Weighted cluster bounds for the Hubbard model on a chain with 8-rings and six sites per cell at n = 1

Spin-½ electrons move on an infinite one-dimensional lattice with sites A, B, C, D, E and F in each cell. Each cell's bonds, with the far end's cell offset in brackets, are of three types:
  α: A–B, C–F
  β: B–D, E–F, A–D(1), E–C(1)
  γ: D–E
Coordination numbers are 2 for A, B, C and F, and 3 for D and E.

  H = −Σ_bonds t T_ij + Σ_sites (U/2) q_i²,

with T_ij = Σ_σ (c†_iσ c_jσ + h.c.) and q_i = n_i − 1. Here t = 1 and U = 2. There is n = 1 electron per site, and e is the ground-state energy per site. How well do clusters of 2 to 8 sites, and stars, bound e from below?

Bounds are rounded outwards (lower ones down, upper ones up), and levels are rounded down unless marked “about”. Unless stated otherwise, gaps and percentages come from the printed numbers.

Single bonds. Sharing each site's terms equally among its bonds writes H as a sum of two-site operators h.
  α, 2 per cell (1 = A, 2 = B): h = −T_12 + 0.5(q_1² + q_2²). With N = 0 to 4 electrons the lowest levels are 1, −0.5, 0.5 − 0.5√17 ≥ −1.5616, −0.5 and 1.
  β, 4 per cell (1 = B, 2 = D): h = −T_12 + 0.5 q_1² + (1/3) q_2². The levels are 5/6, 5/12 − (1/12)√145 ≥ −0.5868, 5/12 − (1/12)√601 ≥ −1.6263, 5/12 − (1/12)√145 ≥ −0.5868 and 5/6.
  γ, 1 per cell (1 = D, 2 = E): h = −T_12 + (1/3)(q_1² + q_2²). The levels are 2/3, −2/3, 1/3 − (1/3)√37 ≥ −1.6943, −2/3 and 2/3.
The minima add, so e ≥ [2 × (−1.5616) + 4 × (−1.6263) − 1.6943]/6 ≥ −1.8872.

Stars. Give each site its own terms and half of each of its bonds. Its neighbours then enter through a single orbital 2, with hopping ½√(Σt²).
  A, B, C and F: Σt² = 2 × 1², so h = −√0.5 T_12 + q_1², with lowest levels 1, 0.5 − 0.5√3 ≥ −0.3661, −1, 0.5 − 0.5√3 ≥ −0.3661 and 1 for N = 0 to 4.
  D and E: Σt² = 3 × 1², so h = −√0.75 T_12 + q_1², with lowest levels 1, −0.5, 0.5 − 0.5√13 ≥ −1.3028, −0.5 and 1 for N = 0 to 4.
So e ≥ [4 × (−1.0000) + 2 × (−1.3028)]/6 ≥ −1.1010.

Upper bounds come from trial states. Uncorrelated sites, filled at random so as to minimize just the on-site terms, have energy 0. A Hartree–Fock state in a doubled cell (local spins up to 0.19, hardly any net spin) gives e ≤ −0.8553. Matrix-product states of bond dimension 16, 40 and 100 give e ≤ −0.8736, −0.8947 and −0.9054. A gap is the distance from a lower bound to −0.9054, relative to the energy 0.9054 gained over the uncorrelated sites.

Anderson's clusters. Averaging a ground state over the lattice's symmetries keeps its energy and gives equivalent terms equal means. The equivalent sites are A ~ B ~ C ~ F and D ~ E. So if a cluster operator h has the same total coefficient, for each type of term, as one cell of H, then 6e = ⟨h⟩, which is at least the lowest level λ of h over all sectors of particle number and Sᶻ. Particle–hole symmetry makes a chemical potential unnecessary. A cluster's means refer to the lowest state of h, or to a mixture if there are several. Several clusters (I, II, …) may share h, and then their λ add. In equal sharing, each of them counts once for every symmetric copy that it has per cell. The table gives the lower bound on e when each total is shared equally, and when the shares are optimized. Sites are named by position, so B1 is site B of cell 1.
row | sites | shape | bonds | largest sector | equal weights | optimized | gap | seconds
(a) | A0 D1 E1; A0 B0 D0 | path; path | 1β 1γ; 1α 1β | 9 | −1.3173 | −1.2368 | 37% | 0.1
(b) | A0 B0 D0 E0 | path | 1α 1β 1γ | 36 | −1.2912 | −1.2249 | 35% | <0.1
(c) | A0 B0 D0 E0 C1 | path | 1α 2β 1γ | 100 | −1.2631 | −1.1701 | 29% | 0.2
(d) | A0 B0 B1 D1 E1 | tree | 1α 2β 1γ | 100 | −1.1798 | −1.0752 | 19% | 0.2
(e) | A0 B0 D0 E0 C1 F1 | path | 2α 2β 1γ | 400 | −1.2090 | −1.1632 | 28% | 0.2
(f) | A0 B0 A1 B1 D1 E1 | tree | 2α 2β 1γ | 400 | −1.0884 | −1.0513 | 16% | 0.2
(g) | A0 B0 D0 E0 F0 C1 F1 | tree | 2α 3β 1γ | 1225 | −1.1126 | −1.0611 | 17% | 1
(h) | A0 B0 D0 A1 B1 D1 E1 | tree | 2α 3β 1γ | 1225 | −1.1142 | −1.0016 | 11% | 2
(i) | A0 B0 D0 E0 C1 D1 E1 F1 | 8-ring | 2α 4β 2γ | 4900 | −1.0926 | −1.0926 | 21% | 1
(j) | A0 B0 D0 A1 B1 D1 E1 D2 | tree | 2α 4β 1γ | 4900 | −1.0758 | −0.9856 | 8.9% | 8
With equal weights (e), (g), (h) and (i) each lose to some smaller cluster. Optimized, (d) with 5 sites beats every equal-weight row. At equal size, optimized (j) beats (i) despite having fewer bonds.

Number the sites as listed, from 1. Row (a) has bonds β 12, γ 23 in I and α 12, β 23 in II. Its optimized weights round to
  h on I = −1.34 T_12 − T_23 + 0.41 q_1² + 1.63 q_2² − 0.11 q_3².
  h on II = −2 T_12 − 2.66 T_23 − 0.14 q_1² + 3.73 q_2² + 0.48 q_3².
With 0, 1, 2, … electrons the lowest levels are about 1.93, −0.82, −2.511, −2.509, −2.511, −0.82, 1.93 on I; 4.07, −1.68, −4.913, −4.911, −4.913, −1.68, 4.07 on II. The proved minima give e ≥ [−2.5108 − 4.9132]/6 ≥ −1.2374. A separate certificate, not shown, has less rounded coefficients, and its own minima over all particle numbers give −1.2368.

Row (d) has bonds α 12, β 14 34, γ 45. Its optimized weights round to
  h = −2 T_12 − 2.79 T_14 − 1.21 T_34 − T_45 + 3.01 q_1² + 0.77 q_2² + 0.22 q_3² + 2.09 q_4² − 0.09 q_5².
The levels are about 6.00, −0.002, −4.36, −5.56, −6.451, −6.451, −6.451, −5.56, −4.36, −0.002, 6.00. The proved minimum gives e ≥ −6.4513/6 ≥ −1.0753. A separate certificate with less rounded coefficients gives −1.0752.

Row (f) has bonds α 12 34, β 15 45, γ 56. Its optimized weights round to
  h = −2(T_12 + T_34)/2 − 4(T_15 + T_45)/2 − T_56 + 3.39(q_1² + q_4²)/2 + 0.61(q_2² + q_3²)/2 + 1.89 q_5² + 0.11 q_6².
The levels are about 6.00, 1.16, −2.72, −4.41, −5.53, −5.97, −6.308, −5.97, −5.53, −4.41, −2.72, 1.16, 6.00. The proved minimum gives e ≥ −6.3078/6 = −1.0513.

Row (h) has bonds α 12 45, β 16 23 56, γ 67. In its certificate, h is the sum over rows of the coefficient times the average of the operators.
operators | equal share | mean at equal shares (uncertified) | optimized coefficient, rounded
T_ij on α bonds, total −2:
  T_12 | 1/2 | 0.80 | −1.94
  T_45 | 1/2 | 1.60 | −0.06
T_ij on β bonds, total −4:
  T_16 | 1/3 | 1.28 | −2.05
  T_23 | 1/3 | 1.74 | −0.85
  T_56 | 1/3 | 0.91 | −1.1
q_i² on A, B, C and F, total 4:
  q_1² | 1/4 | 0.34 | 2.1
  q_2² | 1/4 | 0.38 | 1.61
  q_4² | 1/4 | 0.29 | −0.05
  q_5² | 1/4 | 0.35 | 0.34
q_i² on D and E, total 2:
  q_3² | 1/3 | 0.36 | −0.06
  q_6² | 1/3 | 0.43 | 2.06
  q_7² | 1/3 | 0.22 | 0
The terms that leave no choice add −T_67.
The levels are about 6.00, 1.02, −2.92, −4.69, −5.89, −6.006, −6.009, −6.010, −6.009, −6.006, −5.89, −4.69, −2.92, 1.02, 6.00. The proved minimum gives e ≥ −6.0097/6 ≥ −1.0017. A separate certificate with less rounded coefficients gives −1.0016. Equal weights let ⟨T_23⟩ exceed ⟨T_56⟩ by 0.83, and the optimum brings both to about 1.09.

Reweighting (h) gains 0.1126, or 54% of its gap at equal weights. By the unrounded bounds of separate runs, reweighting only T_ij gives 51% of that gain and only q_i² gives 22%.

The gap 0.0962 of (h) splits among the terms of H by the difference of their uncertified means:
term | coefficient per site | mean in the bound | in the best trial state | part of the gap
T_ij on α bonds | −1/3 | 1.389 | 1.263 | 0.042
T_ij on β bonds | −2/3 | 1.088 | 1.048 | 0.027
T_ij on γ bonds | −1/6 | 1.061 | 0.829 | 0.039
q_i² on A, B, C and F | 2/3 | 0.359 | 0.342 | −0.011
q_i² on D and E | 1/3 | 0.374 | 0.372 | −0.001

Result: −0.9856 ≤ e ≤ −0.9054, a gap of 8.9%. The lower bound comes from row (j), by a separate certificate that is not shown. The best mean-field energy found, −0.8553, is too high by 0.0501 to 0.1303.